Five protons and eight neutrons in the 0h11/2 shell with a Gaussian force: bounds on the lowest I = 5/2, T = 3/2 level

Five protons and eight neutrons occupy one j = 11/2 orbit, a finite basis of 24 states. In MeV,
H = −2 n₀ − 0.81 n₁ − 0.78 n₂ − 0.83 n₃ − 0.27 n₄ − 0.7 n₅ − 0.06 n₆ − 0.75 n₇ + 0.1 n₈ − 1.06 n₉ + 0.24 n₁₀ − 3.06 n₁₁,
where n_J counts the pairs of angular momentum J = 0, …, 11 (isospin 1 for even J, 0 for odd). The pair energies come, scaled and rounded, from an attraction ∝ exp(−r²/μ²) in even partial waves, and a repulsion half as strong in odd ones, with μ = 1 in units of the oscillator length. Bound E, the lowest of the 433 levels with total spin I = 5/2 and isospin T = 3/2.

Bounds are rounded outwards (lower ones down, upper ones up), and the certificate's collected terms down. Gaps and percentages come from the printed numbers.

⟨H⟩ depends only on the mean n_J ≥ 0, so minimizing it under any conditions that every state obeys bounds E from below. There are 13·12/2 = 78 pairs, so E ≥ 78·(−3.06) = −238.68. Written as a sum over pairs, T² fixes Y = n₀ + n₂ + n₄ + n₆ + n₈ + n₁₀ at T(T + 1)/2 + 3·13·11/8 = 111/2. Likewise I² fixes X = 2 n₁ + 6 n₂ + 12 n₃ + 20 n₄ + 30 n₅ + 42 n₆ + 56 n₇ + 72 n₈ + 90 n₉ + 110 n₁₀ + 132 n₁₁ at I(I + 1) + 13·11·j(j + 1) = 35/4 + 20449/4 = 5121. These sum rules give −136.05, at n₀ ≈ 35.95, n₁₀ ≈ 19.55 and n₁₁ = 45/2.

The square of the rank-k multipole operator (k = 2, …, 11) can't be negative. Recoupled into pairs, it is G_k = 13 + 2 Σ R_k(J) n_J ≥ 0, with R_k(J) = −12(−1)^J{11/2 11/2 J; 11/2 11/2 k} (a 6j symbol). The isovector one (k ≥ 1) is G′_k = 39 + 2 (Σ_(J even) − 3 Σ_(J odd)) R_k(J) n_J ≥ 0. The eleven holes form pairs too. In a channel of w = 2J + 1 (singlet) or 3(2J + 1) (triplet) states, reordering the operators counts h_J = n_J + w(1 − 2·13/24) ≥ 0 of them, so n₀ ≥ 1/4, n₁ ≥ 1/4, n₂ ≥ 5/4, n₃ ≥ 7/12, n₄ ≥ 9/4, n₅ ≥ 11/12, n₆ ≥ 13/4, n₇ ≥ 5/4, n₈ ≥ 17/4, n₉ ≥ 19/12, n₁₀ ≥ 21/4 and n₁₁ ≥ 23/12. The SO(5) quasi-spin Casimir gives n₀ = [(13 − v)(17 − v)/4 + t(t + 1) − 15/4]/12 at seniority v and reduced isospin t. State counting allows (v, t) = (3, 3/2), (3, 1/2), (5, 5/2), (5, 3/2) and (5, 1/2), with n₀ = 35/12, 8/3, 29/12, 2 and 7/4, and five more, down to 5/12, so 5/12 ≤ n₀ ≤ 35/12.

Of these 35 inequalities the minimum violates 21. Each step imposes the violated one that raises the bound most. Only the closest runners-up are named, and bounds come from the unrounded minima.
1. G₁₁ = 13 − (1352078 n₀ − 1144066 n₁ + 817190 n₂ − 490314 n₃ + 245157 n₄ − 100947 n₅ + 33649 n₆ − 8855 n₇ + 1771 n₈ − 253 n₉ + 23 n₁₀ − n₁₁)/676039 is −58.9 there. Imposing G₁₁ ≥ 0 gives E ≥ −82.22, at n₀ ≈ 5.26, n₆ ≈ 49.63, n₁₀ ≈ 0.605 and n₁₁ = 45/2. In its place, G′₃ (which was −99) would give −92.80, G′₁ (which was −126) would give −93.61 and n₀ ≤ 35/12 would give −97.70.
2. G′₂ = 39 + (10010 n₀ − 27510 n₁ + 7562 n₂ − 15990 n₃ + 2690 n₄ + 210 n₅ − 2590 n₆ + 13314 n₇ − 5110 n₈ + 12090 n₉ − 550 n₁₀ − 18150 n₁₁)/5005 is −57.8 there. Imposing G′₂ ≥ 0 gives E ≥ −66.00, at n₄ ≈ 34.57, n₆ ≈ 9.31, n₉ ≈ 4.98, n₁₀ ≈ 11.62 and n₁₁ ≈ 17.52. In its place, G′₁ (which was −126) would give −71.91, G₉ (which was −36) would give −77.30 and n₉ ≥ 19/12 would give −78.80.
3. G′₁ = 39 − (286 n₀ − 834 n₁ + 262 n₂ − 714 n₃ + 206 n₄ − 498 n₅ + 118 n₆ − 186 n₇ − 2 n₈ + 222 n₉ − 154 n₁₀ + 726 n₁₁)/143 is −103 there. Imposing G′₁ ≥ 0 gives E ≥ −59.79, at n₀ ≈ 8.71, n₁ ≈ 7.06, n₄ ≈ 20.77, n₉ ≈ 4.98, n₁₀ ≈ 26.02 and n₁₁ ≈ 10.46. In its place, G₁₀ (which was −23) would give −63.54.
4. Imposing n₀ ≤ 35/12 gives E ≥ −56.44, at n₀ = 35/12, n₁ ≈ 6.09, n₂ ≈ 9.41, n₄ ≈ 16.97, n₇ ≈ 4.40, n₁₀ ≈ 26.20 and n₁₁ ≈ 12.00. In its place, G′₁₁ (which was −22) would give −56.97.
5. G′₄ = 39 + (6006 n₀ − 12978 n₁ + 1614 n₂ + 3174 n₃ − 2593 n₄ + 7035 n₅ − 525 n₆ − 4977 n₇ + 2373 n₈ − 999 n₉ − 2871 n₁₀ − 3267 n₁₁)/3003 is −36.5 there. Imposing G′₄ ≥ 0 gives E ≥ −53.64, at n₀ = 35/12, n₁ ≈ 1.16, n₂ ≈ 2.48, n₃ ≈ 2.72, n₄ ≈ 24.99, n₅ ≈ 6.37, n₁₀ ≈ 25.12 and n₁₁ ≈ 12.25. In its place, G₃ (which was −18) would give −54.08.
6. G₄ = 13 + (6006 n₀ + 4326 n₁ + 1614 n₂ − 1058 n₃ − 2593 n₄ − 2345 n₅ − 525 n₆ + 1659 n₇ + 2373 n₈ + 333 n₉ − 2871 n₁₀ + 1089 n₁₁)/3003 is −25.2 there. Imposing G₄ ≥ 0 gives E ≥ −53.15, at n₀ = 35/12, n₁ ≈ 4.06, n₂ ≈ 9.52, n₄ ≈ 7.12, n₅ ≈ 4.61, n₆ ≈ 12.87, n₉ ≈ 3.05, n₁₀ ≈ 23.07 and n₁₁ ≈ 10.78. In its place, n₈ ≥ 17/4 would give −53.31.
7. G₅ = 13 − (14586 n₀ + 8466 n₁ − 102 n₂ − 5950 n₃ − 5695 n₄ − 307 n₅ + 4953 n₆ + 4269 n₇ − 2445 n₈ − 5625 n₉ + 4851 n₁₀ − 1089 n₁₁)/7293 is −11.8 there. Imposing G₅ ≥ 0 gives E ≥ −53.04, at n₀ = 35/12, n₁ ≈ 4.08, n₂ ≈ 8.14, n₄ ≈ 12.85, n₅ ≈ 4.65, n₆ ≈ 4.93, n₈ ≈ 4.43, n₉ ≈ 2.92, n₁₀ ≈ 22.24 and n₁₁ ≈ 10.86. In its place, n₈ ≥ 17/4 would give −53.05.
8. G₃ = 13 − (6006 n₀ + 4998 n₁ + 3198 n₂ + 1006 n₃ − 1058 n₄ − 2450 n₅ − 2730 n₆ − 1722 n₇ + 294 n₈ + 2358 n₉ + 2574 n₁₀ − 2178 n₁₁)/3003 is −9.40 there. Imposing G₃ ≥ 0 gives E ≥ −52.92, at n₀ = 35/12, n₁ ≈ 2.65, n₂ ≈ 6.46, n₃ ≈ 1.20, n₄ ≈ 13.90, n₅ ≈ 3.76, n₆ ≈ 5.47, n₇ ≈ 3.35, n₈ ≈ 5.58, n₁₀ ≈ 21.18 and n₁₁ ≈ 11.54. In its place, G′₁₁ (which was −4.4) would give −52.98.
9. Imposing n₉ ≥ 19/12 gives E ≥ −52.25, at n₀ = 35/12, n₁ ≈ 0.715, n₂ ≈ 7.02, n₃ ≈ 5.87, n₄ ≈ 10.07, n₆ ≈ 10.65, n₇ ≈ 3.45, n₈ ≈ 3.84, n₉ = 19/12, n₁₀ ≈ 21.00 and n₁₁ ≈ 10.87. In its place, G′₃ (which was −8.2) would give −52.70.
10. Imposing n₈ ≥ 17/4 gives E ≥ −52.22, at n₀ = 35/12, n₁ ≈ 1.07, n₂ ≈ 6.97, n₃ ≈ 4.89, n₄ ≈ 10.44, n₅ ≈ 1.02, n₆ ≈ 10.01, n₇ ≈ 3.02, n₈ = 17/4, n₉ = 19/12, n₁₀ ≈ 20.91 and n₁₁ ≈ 10.91. In its place, n₅ ≥ 11/12 would give −52.22.
Now all 35 hold, and G′₄ is no longer tight. For a certificate, subtract the conditions with rounded multipliers, collect terms, and give all 78 pairs the lowest coefficient:
H ≥ H − 0.4483 G₁₁ − 0.1695 G′₂ − 0.2198 G′₁ − 0.7572 (35/12 − n₀) − 0.04678 G₄ − 0.0307 G₅ − 0.1613 G₃ − 0.5065 h₉ − 0.0767 h₈ − 1.73 (Y − 111/2) − 0.001643 (X − 5121)
≥ 79.2334 − 1.6852 n₀ − 1.6855 n₁ − 1.6852 n₂ − 1.6854 n₃ − 1.6852 n₄ − 1.6852 n₅ − 1.6853 n₆ − 1.6851 n₇ − 1.6854 n₈ − 1.6850 n₉ − 1.6854 n₁₀ − 1.6849 n₁₁
≥ 79.2334 − 78·1.6855 ≥ −52.24. The unrounded certificate, which isn't printed, proves the stronger −52.22.
Leaving out one group at a time, the linear program falls to −65.82 without the G′_k, to −54.32 without the odd-rank G_k, to −53.18 without seniority, to −52.70 without the hole pairs and to −52.30 without the even-rank G_k.

Trial states in this sector bound E from above. One of greatest G₂, with n_J ≈ 1.46, 1.31, 6.71, 2.69, 9.19, 3.06, 9.77, 2.96, 10.78, 3.94, 17.60, 8.55, gives E ≤ −43.88. The best I = 5/2, T = 3/2 vector in 17,270 determinants (6 s), with n_J ≈ 1.73, 1.29, 6.43, 2.63, 9.05, 3.05, 9.77, 3.03, 11.13, 3.99, 17.39, 8.50, gives E ≤ −44.11. The best vector's excess of 8.13 MeV over −52.24 comes from the certificate's terms (multiplier times value in the unrounded state), led by 0.1695·10.2 for G′₂ (21%), 0.2198·7.43 for G′₁ (20%), 0.5065·2.40 for h₉ (15%), 0.4483·2.56 for G₁₁ (14%) and 0.7572·1.19 for (35/12 − n₀) (11%).

For O of the form a†a†a† (T1) or a†a†a (T2), the three-body terms of O†O + OO† ≥ 0 cancel, which leaves 61 matrix conditions on the n_J, of size ≤ 12. Step 10 violates 40, above all T2 at rank 5/2 and isospin 1/2. That one implies 2 n₀ + 7 n₁ + 11 n₂ + 12 n₃ + 3 n₄ − 2 n₆ + 9 n₇ + 57 n₈ + 21 n₉ − 49 n₁₀ + 20 n₁₁ ≥ 0, where step 10 has −344, and this cut alone gives −51.51. With all 61, a minimum (uncertified) has n_J ≈ 2.88, 1.36, 5.97, 2.67, 8.64, 3.03, 9.89, 2.64, 10.36, 3.94, 17.77, 8.85.
conditions | E ≥ | gap | time
sum rules | −136.05 | 1127% | <1 ms
linear program | −52.22 | 99% | 8 ms
+ T1 | −49.87 | 71% | 50 ms
+ T2 | −46.73 | 32% | 0.1 s
Gaps to the upper bound are shares of the 8.16 MeV of binding below −35.95, the mean energy of all T = 3/2 states. So −46.73 ≤ E ≤ −44.11 MeV, with the lower bound from the T2 row, whose own certificate isn't printed.

For 13 nucleons and I = 5/2, each isospin has its own value of Y, and so its own two lower bounds and upper bound:
T | levels | linear program | + T1, T2 | E ≤
1/2 | 470 | −54.91 | −49.79 | −47.22
3/2 | 433 | −52.22 | −46.73 | −44.11
5/2 | 174 | −47.46 | −41.61 | −38.20
7/2 | 34 | −40.36 | −34.38 | −30.80
9/2 | 3 | −29.79 | −24.82 | −21.05
This proves that T = 1/2 lies lowest, by at least 0.49 MeV.